18 + 2 unequal charges on the sphere S³ with the Gaussian core exp(−3r²)

20 classical particles lie on the unit sphere in ℝ⁴: 18 of kind A with charge q = 1 and 2 of kind B with charge q = 3. A pair at chord distance r has the energy qq′ times exp(−3r²). Enclose the lowest total energy E₀.

Bounds are rounded outwards (lower ones down, upper ones up). Unless stated otherwise, gaps come from the printed bounds, and shares of the gap are rounded so that they add up.

With t = x·y = 1 − r²/2, two unit charges have f(t) = exp(6t − 6). The zonal polynomials of S³ are P₁ = t, P₂ = (4t² − 1)/3, P₃ = 2t³ − t, P₄ = (16t⁴ − 12t² + 1)/5, … By the addition theorem, Σ_ij z_i z_j P_k(t_ij) ≥ 0 for any weights z.

First take z = q. Then any h = Σ c_k P_k ≤ f with c₁, c₂, … ≥ 0 gives E₀ ≥ [576c₀ − 36h(1)]/2, as Σq = 24 and Σq² = 36. That is the Delsarte–Yudin problem for M = 16 equal particles. If their low multipoles vanished, a particle's partners would have Σ t^j = M⟨t^j⟩ − 1, with the uniform average ⟨t^j⟩, that is −1, 3, −1, 1, −1, … The best h of degree m touches f at the nodes t of their Gauss or Radau rule, with weights w, and proves 18 Σ w f. The table uses the unrounded t and w.
m | t (w) | f(t) | lower bound
1 | −1/15 (15) | 0.001662 | 0.44
2 | −1 (2.75), 1/7 (12.25) | 6.144×10⁻⁶, 0.005841 | 1.28
3 | −0.584 (6.33), 0.311 (8.67) | 7.454×10⁻⁵, 0.01605 | 2.512
4 | −1 (0.5), −1/2 (6.4), 1/3 (8.1) | 6.144×10⁻⁶, 0.0001234, 0.01832 | 2.684

A single h touches f at the same t for all pairs, whatever their charges. Instead give pairs of the kinds a and b their own h_ab = c_ab + Σ G_k[a, b] P_k ≤ f. If the matrices G_k are positive semidefinite, each multipole term T_k = ½ Σ_ij q_i q_j G_k[a_i, a_j] P_k(t_ij) is nonnegative, and E is a constant plus Σ_pairs qq′(f − h_ab) + Σ T_k. A certificate of degree 4, checked in interval arithmetic, is
h_AA = 0.031156 + 0.09386 P₁ + 0.11766 P₂ + 0.08893 P₃ + 0.03398 P₄
h_AB = 0.021493 + 0.0592 P₁ + 0.06721 P₂ + 0.04146 P₃ + 0.01098 P₄
h_BB = 0.014332 + 0.03734 P₁ + 0.0384 P₂ + 0.01933 P₃ + 0.00355 P₄
The G_k pass an exact positivity test, with determinants 9.2×10⁻⁸, 9.6×10⁻⁷, 8.5×10⁻⁸, 6.9×10⁻⁸. The constant is qq′c_ab for each pair, less ½q² Σ_k G_k[a, a] for each particle:
E₀ ≥ 153 × 0.031156 + 108 × 0.021493 + 9 × 0.014332 − 9 × 0.33443 − 9 × 0.09862 = 3.31965.

Semidefinite programs give the best certificates. The middle columns are the dual optimum's nearest shell with at least 0.05 partners, as t (partners), and are uncertified.
degree | A around A | A around B | B around B | lower bound | seconds
1 | −0.035 (17) | −0.097 (18) | −0.159 (1) | 0.46 | 0.09
2 | 0.191 (13.82) | 0.098 (14.56) | 0.005 (1) | 1.38 | 0.1
4 | 0.448 (7.66) | 0.254 (11.46) | 0.111 (0.23) | 3.321 | 0.1
5 | 0.443 (7.8) | 0.299 (9.1) | 0.158 (1) | 3.384 | 0.2
9 | 0.443 (7.78) | 0.301 (9.06) | 0.159 (1) | 3.387 | 0.4
16 | 0.443 (7.78) | 0.301 (9.06) | 0.159 (1) | 3.387 | 0.7

The best of 800 numerical descents has its nearest pairs in these ranges (up to four in a row).
pairs | t (partners) | energy of all such pairs
A around A | 0.5 to 0.33 (7.56), 0.19 (0.44), −0.02 (0.22), −0.26 to −0.41 (5.89) | 2.5724
A around B | 0.33 to 0.32 (8), 0.09 (1), −0.43 (4), −0.53 (4) | 0.8685
B around B | 0.13 (1) | 0.0474
So 3.387 ≤ E₀ ≤ 3.489. Relative to the upper bound, the gap is 23% with a single h of degree 4, and with matrices 87% at degree 1, 60% at 2, 4.8% at 4, 3.0% at 5, 2.9% at 9 and 2.9% at 16.

From unrounded values, the last gap comes from f − h on AA pairs (32%), T₅ (27%), f − h on AB pairs (16%), T₄ (16%) and other terms, each no larger (9% in all). In the degree-16 certificate, the top eigenvectors of G₁, G₂, …, times the charges, weight a B 1.84, 1.6, 1.24, 0.57, −0.54 times as much as an A, against the charge ratio 3.